Building Bazley's bound for ¹A₁, ³A₁ and ³B₂ in CH₂⁶⁺ (isosceles triangle with apex angle 90°, R = 1 bohr)

Two electrons move in the continuum around fixed nuclei: H(1) and H(2) are each a distance R from C, at an angle of 90°, where R = 1. In atomic units Ĥ = h₁ + h₂ + 1/r₁₂, with h = −∇²/2 − 1/r_H(1) − 6/r_C − 1/r_H(2). Energies omit the nuclear repulsion, 2·6/1 + 1/1.414 ≈ 12.707. The point group is C2v, with H(1) at (0, 0.71, −0.53), C at (0, 0, 0.18) and H(2) at (0, −0.71, −0.53). In each of the sectors ¹A₁ (totally symmetric), ³A₁ and ³B₂ (transforming like y), the levels are E₀ ≤ E₁ ≤ …, with each multiplet counted once. Which configurations carry the lower bound on E₀?

Bounds are rounded outwards (lower ones down, upper ones up). Gaps and percentages come from the printed numbers.

The states of h below −2.6 are counted by the eigenvalues above 1 of its Birman–Schwinger kernel. Expanding that in 1518 Sturmians, with a bound on the rest, shows that eigenvalue number 15 is at most 0.904, so there are only 14: 7×a₁ + 3×b₂ + 3×b₁ + a₂. Gaussian orbitals |i⟩ approximate those, and 4×b₂ + 7×a₁ + 3×b₁ + a₂ more, marked °, allow for correlation. Bounds on their residuals prove h ≥ Σ eᵢ|i⟩⟨i| − 2.6(1 − P), where P projects on all 29. These are the main ones used below, with their radius about the centre of charge, their mean inverse distance from each kind of centre (which shows where they sit) and their e:

orbital | √⟨r²⟩ | ⟨1/r_H(1)⟩ | ⟨1/r_C⟩ | e
1a₁ | 0.336 | 1.00 | 6.00 | −20.007
2a₁ | 0.844 | 1.35 | 1.55 | −7.048
1b₂ | 0.867 | 1.17 | 1.51 | −6.643
3a₁ | 1.0 | 0.72 | 1.58 | −5.909
2b₂ | 1.4 | 1.06 | 0.95 | −3.825
4a₁ | 1.5 | 0.85 | 0.89 | −3.543
5a₁ | 1.5 | 0.84 | 0.84 | −3.453
6a₁ | 1.8 | 0.66 | 0.77 | −3.239
3b₂ | 1.9 | 0.62 | 0.75 | −3.138
7a₁ | 2.2 | 0.46 | 0.75 | −2.876
4b₂° | 1.5 | 1.06 | 1.14 | −1.545
8a₁° | 1.6 | 0.95 | 1.19 | −1.522
5b₂° | 1.5 | 1.30 | 1.02 | −1.034
9a₁° | 1.6 | 0.97 | 1.25 | −0.913
7b₂° | 0.60 | 1.07 | 4.06 | 7.838
13a₁° | 0.58 | 1.08 | 4.37 | 8.457
14a₁° | 0.52 | 0.98 | 9.59 | 14.129

Without repulsion a configuration has its bare energy, the sum of its e. A state with an electron outside P is only known to lie above −20.007 − 2.6 = −22.607, a ceiling on every bound from these orbitals. Bazley's projection restores part of the repulsion: by Cauchy–Schwarz, 1/r₁₂ is at least the operator that is (Q r₁₂ Q)⁻¹ on a set Q of configurations and 0 elsewhere, so that replacement lowers every level. A bound is set either by an eigenvalue of the matrix inside Q or by something left outside. Q starts from the lowest configuration. Each later step adds the lowest one outside if that holds the bound down, and otherwise the one that gains most at that step. The first few give a certificate: with their bare energies D on a diagonal and a rounded matrix M ≥ Q r₁₂ Q, completing squares in D + M⁻¹ − x leaves as many negative ones as there are eigenvalues below x. That is done with the exact M⁻¹ and shown rounded, without terms under 0.0005, and rounding M and x can leave it a little below the table's row for the same configurations. The conclusions use each table's last row, and not these short certificates.

¹A₁ has 14·15/2 (a₁⊗a₁) + 7·8/2 (b₂⊗b₂) + 6·7/2 (b₁⊗b₁) + 2·3/2 (a₂⊗a₂) = 157 configurations. From above, 128 correlated Gaussians give −36.4157, which leaves 3.5983 to recover from bare (1a₁)².

added to Q | its bare energy | bound set by | E₀ ≥ | recovered
(1a₁)² | −20.007 − 20.007 = −40.014 | Q's matrix | −37.273 | 76.2%
1a₁ 14a₁° | −20.007 + 14.129 = −5.878 | Q's matrix | −37.208 | 78.0%
1a₁ 3a₁ | −20.007 − 5.909 = −25.916 | Q's matrix | −37.141 | 79.8%
1a₁ 2a₁ | −20.007 − 7.048 = −27.055 | Q's matrix | −37.096 | 81.1%
1a₁ 9a₁° | −20.007 − 0.913 = −20.920 | Q's matrix | −37.052 | 82.3%
1a₁ 7a₁ | −20.007 − 2.876 = −22.883 | Q's matrix | −37.008 | 83.5%
1a₁ 6a₁ | −20.007 − 3.239 = −23.246 | Q's matrix | −36.982 | 84.3%
all 157 |  | Q's matrix | −36.666 | 93.0%

For the first three, with x = −37.153:

rows of M | rows of M⁻¹, to four decimals | diagonal of D + M⁻¹ − x
0.366  −0.062  −0.081 | 2.8756  0.4675  0.2898 | 0.0146
−0.062  0.421  −0.064 | 0.4675  2.4771  0.2165 | 33.7521
−0.081  −0.064  0.907 | 0.2898  0.2165  1.1437 | 12.3807

The quadratic form is about 33.752(v₂ + 0.014v₁ + 0.006v₃)² + 12.379(v₃ + 0.023v₁)² + 0.0015v₁². Outside Q nothing is below 1a₁ 2a₁ at −27.055, so E₀ ≥ −37.153, against the table's −37.141.

³A₁ has 14·13/2 (a₁⊗a₁) + 7·6/2 (b₂⊗b₂) + 6·5/2 (b₁⊗b₁) + 2·1/2 (a₂⊗a₂) = 128 configurations. From above, 256 correlated Gaussians give −25.8192, which leaves 1.2358 to recover from bare 1a₁ 2a₁.

added to Q | its bare energy | bound set by | E₀ ≥ | recovered
1a₁ 2a₁ | −20.007 − 7.048 = −27.055 | Q's matrix | −25.968 | 88.0%
1a₁ 4a₁ | −20.007 − 3.543 = −23.550 | Q's matrix | −25.944 | 89.9%
1a₁ 8a₁° | −20.007 − 1.522 = −21.529 | Q's matrix | −25.920 | 91.8%
1a₁ 6a₁ | −20.007 − 3.239 = −23.246 | 1a₁ 3a₁ | −25.916 | 92.2%
1a₁ 3a₁ | −20.007 − 5.909 = −25.916 | Q's matrix | −25.902 | 93.3%
1a₁ 13a₁° | −20.007 + 8.457 = −11.550 | Q's matrix | −25.894 | 93.9%
1a₁ 5a₁ | −20.007 − 3.453 = −23.460 | Q's matrix | −25.888 | 94.4%
all 128 |  | Q's matrix | −25.832 | 99.0%

For the first three, with x = −25.921:

rows of M | rows of M⁻¹, to four decimals | diagonal of D + M⁻¹ − x
0.920  −0.197  −0.131 | 1.1505  0.1899  0.1605 | 0.0165
−0.197  1.542  −0.412 | 0.1899  0.7341  0.2295 | 3.1051
−0.131  −0.412  1.426 | 0.1605  0.2295  0.7823 | 5.1743

The quadratic form is about 5.174(v₃ + 0.031v₁ + 0.044v₂)² + 3.095(v₂ + 0.059v₁)² + 0.0007v₁². Outside Q nothing is below 1a₁ 3a₁ at −25.916, so E₀ ≥ −25.921, against the table's −25.920.

³B₂ has 14·7 (a₁⊗b₂) + 6·2 (b₁⊗a₂) = 110 configurations. From above, 128 correlated Gaussians give −25.3390, which leaves 1.3110 to recover from bare 1a₁ 1b₂.

added to Q | its bare energy | bound set by | E₀ ≥ | recovered
1a₁ 1b₂ | −20.007 − 6.643 = −26.650 | Q's matrix | −25.508 | 87.1%
1a₁ 3b₂ | −20.007 − 3.138 = −23.145 | Q's matrix | −25.478 | 89.4%
1a₁ 5b₂° | −20.007 − 1.034 = −21.041 | Q's matrix | −25.459 | 90.8%
1a₁ 4b₂° | −20.007 − 1.545 = −21.552 | Q's matrix | −25.446 | 91.8%
1a₁ 2b₂ | −20.007 − 3.825 = −23.832 | Q's matrix | −25.427 | 93.3%
1a₁ 7b₂° | −20.007 + 7.838 = −12.169 | Q's matrix | −25.415 | 94.2%
1b₂ 3a₁ | −6.643 − 5.909 = −12.552 | Q's matrix | −25.409 | 94.7%
all 110 |  | Q's matrix | −25.354 | 98.9%

For the first three, with x = −25.462:

rows of M | rows of M⁻¹, to four decimals | diagonal of D + M⁻¹ − x
0.877  −0.222  −0.100 | 1.2042  0.1859  0.1480 | 0.0162
−0.222  1.781  −0.431 | 0.1859  0.6370  0.2163 | 2.9540
−0.100  −0.431  1.355 | 0.1480  0.2163  0.8177 | 5.2387

The quadratic form is about 5.239(v₃ + 0.028v₁ + 0.041v₂)² + 2.945(v₂ + 0.061v₁)² + 0.0010v₁². Outside Q nothing is below 1a₁ 2b₂ at −23.832, so E₀ ≥ −25.462, against the table's −25.459.

Taking out of the full Q every configuration with an orbital of one symmetry lowers the bounds by:

orbitals | ¹A₁ | ³A₁ | ³B₂
a₁ | 3.348 (to bare (1a₁)²) | 1.223 (to bare 1a₁ 2a₁) | 1.296 (to bare 1a₁ 1b₂)
b₂ | 0.057 | 0.009 | 1.296 (to bare 1a₁ 1b₂)
b₁ | 0.057 | 0.007 | 0.006
a₂ | 0.001 | under 0.001 | 0.006

The full bounds took 16 s. In the vector that attains each (uncertified), the slack comes from the projected repulsion and from replacing h by e. Those two parts reach from the unrounded bound up to that vector's own true energy, and so need not add up to the gap to the Gaussians' upper bound. That gap is also given relative to the ionization energy (the ion's ground energy, from a separate trial function, less this level's upper bound: −20.004 + 36.415 = 16.411 for ¹A₁, −20.004 + 25.819 = 5.815 for ³A₁, −20.004 + 25.339 = 5.335 for ³B₂).

sector | leading weights | true − projected repulsion | ⟨h₁ + h₂⟩ − bare | gap
¹A₁ | (1a₁)² 0.994, 1a₁ 3a₁ 0.0014, 1a₁ 2a₁ 0.0014 | 3.5046 − 3.2519 = 0.2527 | 0.0122 | 0.2503 (1.5%)
³A₁ | 1a₁ 2a₁ 0.983, 1a₁ 3a₁ 0.0071, 1a₁ 4a₁ 0.0045 | 1.1812 − 1.1736 = 0.0076 | 0.0074 | 0.0128 (0.22%)
³B₂ | 1a₁ 1b₂ 0.985, 1a₁ 3b₂ 0.0066, 1a₁ 2b₂ 0.0054 | 1.2492 − 1.2395 = 0.0097 | 0.0067 | 0.0150 (0.28%)